A moment hierarchy for spins 1/2 on a polyhedron of 6 triangles and 12 quadrilaterals

All 17 sites have spin s = 1/2. H = Σ J Sᵢ·Sⱼ over 33 bonds:
J = 1 on the path 1–2–…–17, 1–9, 1–15, 2–8, 3–6, 3–15, 4–16, 5–12, 6–8, 6–11, 7–11, 8–11, 9–14, 10–13, 12–16, 14–16, 14–17, 15–17
It has 131,072 states and 6 site symmetries. Enclose its ground-state energy E₀.

Bounds are rounded outwards (lower ones down, upper ones up). Gaps and percentages come from the printed bounds.

Luttinger–Tisza. As a matrix, J + diag(μ) ⪰ 0 for μ = 2.82 on {1,2,4,5,10,13}, 3.68 on {3,9,12}, 2.96 on {6,8,11,14,15,16} and 0.69 on {7,17}. Then H + ½Σ μSᵢ² is a sum of squares, and E₀ ≥ −½Σ μ s(s+1) = −½(6×2.82×0.75 + 3×3.68×0.75 + 6×2.96×0.75 + 2×0.69×0.75) ≥ −17.6625. With s² instead, unentangled states have ⟨H⟩ ≥ −5.8875.

Or split H into solvable pieces and their symmetry images, and add up the minima. S(A) sums the spins on the sites A:
  0.5 S₃·S(2,4,6,15) ≥ −0.5×(1/2)×(2 + 1) = −0.75; likewise S₉·S(1,8,10,14) and S₁₂·S(5,11,13,16)
  0.5 S₁·S(2,9,15) ≥ −0.5×(1/2)×(3/2 + 1) = −0.625 [6 images]
  0.5 S(6,7,8,11)² ≥ 0; likewise S(14,15,16,17)²
  0.5 S₆·S(3,5) ≥ −0.5×(1/2)×(1 + 1) = −0.5; likewise S₈·S(2,9), S₁₁·S(10,12), S₁₄·S(9,13), S₁₅·S(1,3) and S₁₆·S(4,12)
Pairs in several pieces get their full J: 2×0.5 = 1 on 1–2, 1–9, 1–15, 3–6 (and pairs equivalent by symmetry). Subtract the squares' s(s+1) terms, 4×0.75 = 3. So E₀ ≥ −3×0.75 − 6×0.625 − 6×0.5 − 3 = −12. Luttinger–Tisza's optimum would make 0.5 S₃·S(2,4,6,15) ≈ −1.38, below its minimum.

Singlets on 1–15, 2–3, 4–16, 5–12, 6–11, 7–8, 10–13, 14–17 give E₀ ≤ −8×0.75 = −6.

Matrix-product states of spin 1/2 keeping 10, 30, 100 and 126 multiplets (2 s) certify E₀ ≤ −9.2147, −9.3296, −9.3504 and −9.3504. From below, minimize ⟨H⟩ over moments that obey ⟨O†O⟩ ≥ 0 for O in a growing span of operators, and two commutator conditions that any ground state meets. Quadratics are Sᵢ·Sⱼ, Sᵢ×Sⱼ and the symmetric traceless tensors SᵢᵃSⱼᵇ. Gaps are relative to the best trial energy, −9.3504:
  the identity and the 17 spins, which is Luttinger–Tisza with the best μ (27 moments, <0.1 s): E₀ ≥ −17.6492, gap 89%
  + quadratics on the 33 bonds (253 moments, 0.2 s): E₀ ≥ −10.0622, gap 7.6%
  + quadratics on 87 pairs within distance 2 (1069 moments, 2 s): E₀ ≥ −9.9518, gap 6.4%
  + quadratics on all 136 pairs (1259 moments, 3 s): E₀ ≥ −9.7900, gap 4.7%
  + ⟨[H, Sᵢ·Sⱼ×Sₖ]⟩ = 0 (1259 moments, 3 s): E₀ ≥ −9.7664, gap 4.4%
  + ⟨[O†, [H, O]]⟩ ≥ 0 (1259 moments, 11 s): E₀ ≥ −9.7124, gap 3.9%
So −0.57132 ≤ E₀/17 ≤ −0.55002. Entanglement gains at least −5.8875 + 9.3504 = 3.4629, and the enclosure's width, 0.362, is 10% of that.

The quadratics gain 7.8592 in reaching −9.7900. That bound falls to −9.9286 (2% of the gain lost) without Sᵢ·Sⱼ, falls to −9.9170 (2% of the gain lost) without Sᵢ×Sⱼ and falls to −9.8056 (under 1% of the gain lost) without the tensors.

Uncertified mean ⟨Sᵢ·Sⱼ⟩ in the last relaxation (trial state in brackets), for 48 of the 136 pairs:
  distance 1: −0.432 (−0.444) on 3 pairs like 1–2, −0.331 (−0.316) on 6 pairs like 1–9, −0.384 (−0.358) on 6 pairs like 1–15, −0.339 (−0.337) on 6 pairs like 3–6, −0.205 (−0.171) on 6 pairs like 6–7, −0.144 (−0.154) on 6 pairs like 6–8
  distance 2: 0.186 (0.181) on 6 pairs like 1–3
  distance 3: −0.093 (−0.089) on 6 pairs like 1–4
  distance 4: 0.054 (0.054) on 3 pairs like 1–5
The pieces' gap of 28% arises as the trial state's unrounded correlations give 0.5 S₃·S(2,4,6,15) ≈ −0.65 against −0.75, 0.5 S₁·S(2,9,15) ≈ −0.56 against −0.625, 0.5 S(6,7,8,11)² ≈ 0.52 against 0 and 0.5 S₆·S(3,5) ≈ −0.35 against −0.5.

With ⟨H⟩ at most the trial energy, quadratics and commutators certify that in any ground state ⟨Sᵢ·Sⱼ⟩, averaged over the 6 pairs like 6–8, is in [−0.224, −0.02], out of [−0.75, 0.25]. Likewise S(S+1) ≤ 3.4, so the total spin is 1/2.